Contact forces on a line: energy bounds for AABB and AAABB with masses 2 : 1

Particles on a continuous line, at zero total momentum, have H = Σpᵢ²/2mᵢ − Σgᵢⱼ δ(xᵢ − xⱼ), with ħ = 1, masses m_A = 2 and m_B = 1, and couplings g_AA = 3, g_AB = 3 and g_BB = 1. Like particles are bosons. Bound the bottom E of the spectrum of AABB and AAABB, and test its stability.

Bounds given as decimals are rounded outwards (lower ones down, upper ones up), and decimal values of ε down. Percentages come from the printed numbers.

Pairs. If the kinetic energy is shared out as Σaᵢⱼpᵢⱼ², with pᵢⱼ conjugate to xᵢ − xⱼ, each attractive pair contributes at least −g²/4a. With μ the reduced mass, the naive a = 1/[2μ(N − 1)], for N particles, drops the pairs' overall motion, and Hall and Post's a = (mᵢ + mⱼ)/(2μΣm) does not. Their optimized version also mixes spectators' momenta into each pᵢⱼ (particles are numbered alphabetically). Percentages are gaps to the best upper bound, relative to its size.
For AABB, the attractive pairs AA, AB and BB get a = (1/6, 1/4, 1/3) and E ≥ −27/2 + 4 × (−9) − 3/4 = −201/4 (93%), or a = (1/3, 3/8, 1/3) and E ≥ −27/4 + 4 × (−6) − 3/4 = −63/2 (21%). With p₁₂ = (p₁ − p₂)/2, p₁₃ = (p₁ − p₃)/2 + (4/23)p₂ + (5/23)p₄ and p₃₄ = (p₃ − p₄)/2, the shares can be a = (0.32567, 0.40986, 0.15625), rounded down, and E ≥ −30.47 (17%).
For AAABB, the attractive pairs AA, AB and BB get a = (1/8, 3/16, 1/4) and E ≥ 3 × (−18) + 6 × (−12) − 1 = −127 (110%), or a = (1/4, 9/32, 1/4) and E ≥ 3 × (−9) + 6 × (−8) − 1 = −76 (26%). With p₁₂ = (p₁ − p₂)/2, p₁₄ = (p₁ − p₄)/2 + (1/6)(p₂ + p₃) + (1/5)p₅ and p₄₅ = (p₄ − p₅)/2, the shares can be a = (0.24337, 0.30359, 0.10743), rounded down, and E ≥ −74.54 (23%).

Orderings. Cut space into the orderings of the particles, and split each contact's g into shares y and y′ for the two orderings that meet there. In one ordering, give the particles numbers u that step up by y from left to right. Completing the squares |∂ᵢΨ + 2mᵢuᵢΨ|², with Σmu shifted to 0, absorbs those shares and leaves the energy ε = −2[Σmu² − (Σmu)²/Σm], so E ≥ min ε. One choice is y = g/2. Another is Barta's, 2mᵢuᵢ = −∂ᵢ ln ψ for ψ = exp(−Σκᵢⱼ|xᵢ − xⱼ|) with κ = μg, and then ε is ψ's local energy. Mirror images are counted together.
For AABB, κ = 3 (AA), 2 (AB) and 1/2 (BB).
ordering | ε for y = g/2 | 2mu from ψ | its ε
AABB | −257/12 | −7, −1, 7/2, 9/2 | −115/4
ABAB | −33 | −7, −1/2, 3, 9/2 | −99/4
ABBA | −99/4 | −7, −1/2, 1/2, 7 | −99/4
BAAB | −99/4 | −9/2, −3, 3, 9/2 | −99/4
Halving is limited by ABAB, where u = (0, 3/2, 3, 9/2) and E ≥ −2[81/2 − 12²/6] = −33 (27%). Barta's choice is limited by AABB, and gives E ≥ −115/4 (11%).
For AAABB, κ = 3 (AA), 2 (AB) and 1/2 (BB).
ordering | ε for y = g/2 | 2mu from ψ | its ε
AAABB | −799/16 | −10, −4, 2, 11/2, 13/2 | −265/4
AABAB | −279/4 | −10, −4, 3/2, 6, 13/2 | −241/4
AABBA | −903/16 | −10, −4, 3/2, 5/2, 10 | −233/4
ABAAB | −1071/16 | −10, −5/2, 0, 6, 13/2 | −233/4
ABABA | −81 | −10, −5/2, 0, 5/2, 10 | −225/4
BAAAB | −54 | −13/2, −6, 0, 6, 13/2 | −241/4
Halving is limited by ABABA, where u = (0, 3/2, 3, 9/2, 6) and E ≥ −2[225/2 − 24²/8] = −81 (34%). Barta's choice is limited by AAABB, and gives E ≥ −265/4 (9.4%).

Best shares. Maximizing min ε, with y + y′ ≥ g at each contact, is a convex problem, whose solution is rounded here. The last column compares its multipliers with the orderings' probabilities in the best one-term trial state shown below, each rounded so that they add up to 1. For AABB:
ordering | y | ε | probability
AABB | 1.5, 1.825, 0.5 | −26.04 | 0.333 / 0.317
ABAB | 1.43, 1.175, 1.455 | −26.04 | 0.320 / 0.325
ABBA | 1.545, 0.5, 1.545 | −26.03 | 0.101 / 0.105
BAAB | 1.57, 1.5, 1.57 | −26.03 | 0.246 / 0.253
So E ≥ −26.04, and with six decimals in y, E ≥ −26.033 (0.077%, 0.06 s).
For AAABB:
ordering | y | ε | probability
AAABB | 1.5, 1.5, 2.006, 0.5 | −60.58 | 0.226 / 0.207
AABAB | 1.5, 1.611, 0.994, 1.599 | −60.59 | 0.199 / 0.199
AABBA | 1.5, 1.723, 0.5, 1.401 | −60.57 | 0.122 / 0.129
ABAAB | 1.237, 1.389, 1.5, 1.677 | −60.58 | 0.216 / 0.222
ABABA | 1.323, 1.277, 1.277, 1.323 | −60.61 | 0.067 / 0.072
BAAAB | 1.763, 1.5, 1.5, 1.763 | −60.59 | 0.170 / 0.171
So E ≥ −60.61, and with six decimals in y, E ≥ −60.580 (0.055%, 0.03 s).

Upper bounds. The state exp(−Σ c × gap between neighbours) is continuous if each rate c depends only on the two groups that the gap separates, and an ordering then has weight Π1/c, as does its mirror image.
For AABB, ψ has c = 7 (A|ABB), 9/2 (B|AAB), 8 (AA|BB) and 15/2 (AB|AB), and the weighted mean of its ε gives E ≤ −25.98. Rates (7, 4.5, 7.8, 7.6) give −26.003, and a sum of six such terms gives −26.013 (1.1 s).
For AAABB, ψ has c = 10 (A|AABB), 13/2 (B|AAAB), 14 (AA|ABB), 25/2 (AB|AAB) and 12 (BB|AAA), and the weighted mean of its ε gives E ≤ −60.49. A sum of six such terms gives −60.547 (2.2 s).

Result. The same method bounds the fragments, whose energies are the break-up thresholds. For AABB, −26.033 ≤ E ≤ −26.013. The thresholds obey E(AAB) ≥ −13.946, E(ABB) ≥ −7.396, E(AB) + E(AB) ≥ −6.000 and E(BB) + E(AA) ≥ −4.750, so AABB is stable by at least 12. For AAABB, −60.580 ≤ E ≤ −60.547. The thresholds obey E(AAAB) ≥ −37.331, E(AABB) ≥ −26.033, E(AAA) + E(BB) ≥ −18.250 and E(AAB) + E(AB) ≥ −16.946, and the rest are no lower than the last, so AAABB is stable by at least 23.